Stability against breakup of charges (+2, −1, −1, −1) of masses (1, 1, 1, 1)

Four point charges move in continuous three-dimensional space, with H = Σ pᵢ²/2mᵢ + Σᵢ<ⱼ qᵢqⱼ/rᵢⱼ and ħ = 1. Particles 1 to 4 have charges +2, −1, −1, −1 and masses 1, 1, 1, 1. E is the bottom of the spectrum, at zero total momentum. No exclusion principle is imposed, as if identical particles were bosons or all had different internal states. Labels such as 12 name groups of particles. Is there a bound state, and by how much?

All bounds are rounded outwards (lower ones down, upper ones up), with T and the required −V rounded up. Percentages come from the printed numbers and, except the first trial function's, are rounded down.

By the HVZ theorem the continuum starts at the lowest breakup into two fragments. A trial energy proves binding only against lower bounds on those. A fragment with no attraction counts as 0, and a pair with attraction −g/r and ν = 1/mᵢ + 1/mⱼ has −g²/(2ν). Triples are bounded below by a verified local energy (Barta) or by their pairs. Upper bounds come from Gaussians or from their own breakups. Rounded outwards:
12, 13, 14: g = 2, ν = 2, energy −1
123, 124, 134: [−1.47751, −1.47098], at least 47% below its pair 12

The breakups, up to symmetry, are:
fragments | their charges | energy
123 + 4 | 0, −1 | [−1.47751, −1.47098]
12 + 34 | +1, −2 | −1
234 + 1 | −3, +2 | 0
The lowest is 123 + 4.

A first trial function is exp(−Σ aᵢⱼrᵢⱼ²), with a₁₂ = a₁₃ = a₁₄ = 0.12 and the rest zero. Its kinetic energy is (3/2)Σaν ≈ (3/2)(3 × 0.12 × 2) ≈ 1.080. Each ⟨1/r⟩ is √(8/(πΩ)), where Ω is the pair's resistance in a network of conductances aᵢⱼ: Ω₁₂ = Ω₁₃ = Ω₁₄ = 8.333, Ω₂₃ = Ω₂₄ = Ω₃₄ = 16.67. The potential energy is −6 × 0.5528 + 3 × 0.3908 ≈ −2.144. The total, about −1.064, is 28% short of −1.47751.

Sums of such Gaussians, symmetrized and with every aᵢⱼ locally optimized as a random search adds terms, under a growing cap on their widths, give in ball arithmetic the upper bounds U. Margins are relative, and rounded down.
Gaussians | U | margin below −1.47751 | below −1.47098 (no proof) | seconds
1 | −1.360 | −7.96% | −7.55% | 0.02
3 | −1.510 | 2.19% | 2.65% | 0.08
8 | −1.532 | 3.68% | 4.14% | 0.3
20 | −1.53705 | 4.02% | 4.49% | 1.3
60 | −1.53773 | 4.07% | 4.53% | 3.6
200 | −1.53776 | 4.07% | 4.53% | 20

U first passes −1.47751 with three Gaussians. The system is bound, by at least 0.0602. A separate splitting of H into triples gives E ≥ −1.6225, so the binding energy is at most 0.152.

In the last trial state (⟨1/r⟩ is rounded so as to raise the energy, and ⟨r⟩ is uncertified):
pairs | qᵢqⱼ | ⟨1/r⟩ | ⟨r⟩ | ⟨r⟩ of the pair alone
12, 13, 14 | −2 | 0.70699 | 2.46 | 1.50
23, 24, 34 | +1 | 0.38883 | 3.60 | –
Its potential energy is thus V ≤ −3.0754, and its kinetic energy is found to be T ≤ 0.71905/m₁ + 0.27291/m₂ + 0.27291/m₃ + 0.27291/m₄. For other masses the same state, best dilated, gives E ≤ −V²/(4T). That proves binding if it's below each breakup whose fragments don't have opposite charges, since a 1/r tail binds any that do. For a fragment of three or more, lighter particles keep the lower bound, and ones f times as heavy at worst multiply it by f. For example:
change | T | E ≤ | those breakups ≥ | verdict
m₁ × 0.5 | 2.2569 | −1.0476 | −1.4776 (123 + 4) | undecided
m₁ × 0.9 | 1.6177 | −1.4616 | −1.4776 (123 + 4) | undecided
m₁ × 1.1 | 1.4725 | −1.6057 | −1.6253 (123 + 4) | undecided
m₁ × 2 | 1.1783 | −2.0067 | −2.9551 (123 + 4) | undecided
m₂ × 0.5 | 1.8107 | −1.3058 | −1.4776 (123 + 4) | undecided
m₂ × 0.9 | 1.5682 | −1.5077 | −1.4776 (123 + 4) | bound
m₂ × 1.1 | 1.5130 | −1.5628 | −1.6253 (123 + 4) | undecided
m₂ × 2 | 1.4014 | −1.6872 | −2.9551 (123 + 4) | undecided
m₂, m₃ and m₄ × 0.5 | 2.3566 | −1.0033 | −1.4776 (123 + 4) | undecided
m₂, m₃ and m₄ × 0.9 | 1.6288 | −1.4516 | −1.4776 (123 + 4) | undecided
m₂, m₃ and m₄ × 1.1 | 1.4634 | −1.6157 | −1.6253 (123 + 4) | undecided
m₂, m₃ and m₄ × 2 | 1.1285 | −2.0952 | −2.9551 (123 + 4) | undecided
At the original masses it's enough that −V ≥ 3.0148 > √(4 × 1.5378 × 1.47751). The repulsions add up to at most 1.167 and can only raise thresholds, so they could all be 5.1% stronger.

Suppose that only one level of the trial state's symmetry lay below ρ = −1.47751, which isn't proved. With the state's variance of 0.0144 and ρ − U ≥ 0.0602, Temple's inequality would give E ≥ −1.53776080 − 0.0144/0.0602 ≥ −1.777, no better than −1.6225. A further calculation, which weights the residual by the inverse kinetic energy (Lehmann and Goerisch), would give −1.5377827. Without the hypothesis, this shows only that some level lies between that value and ρ.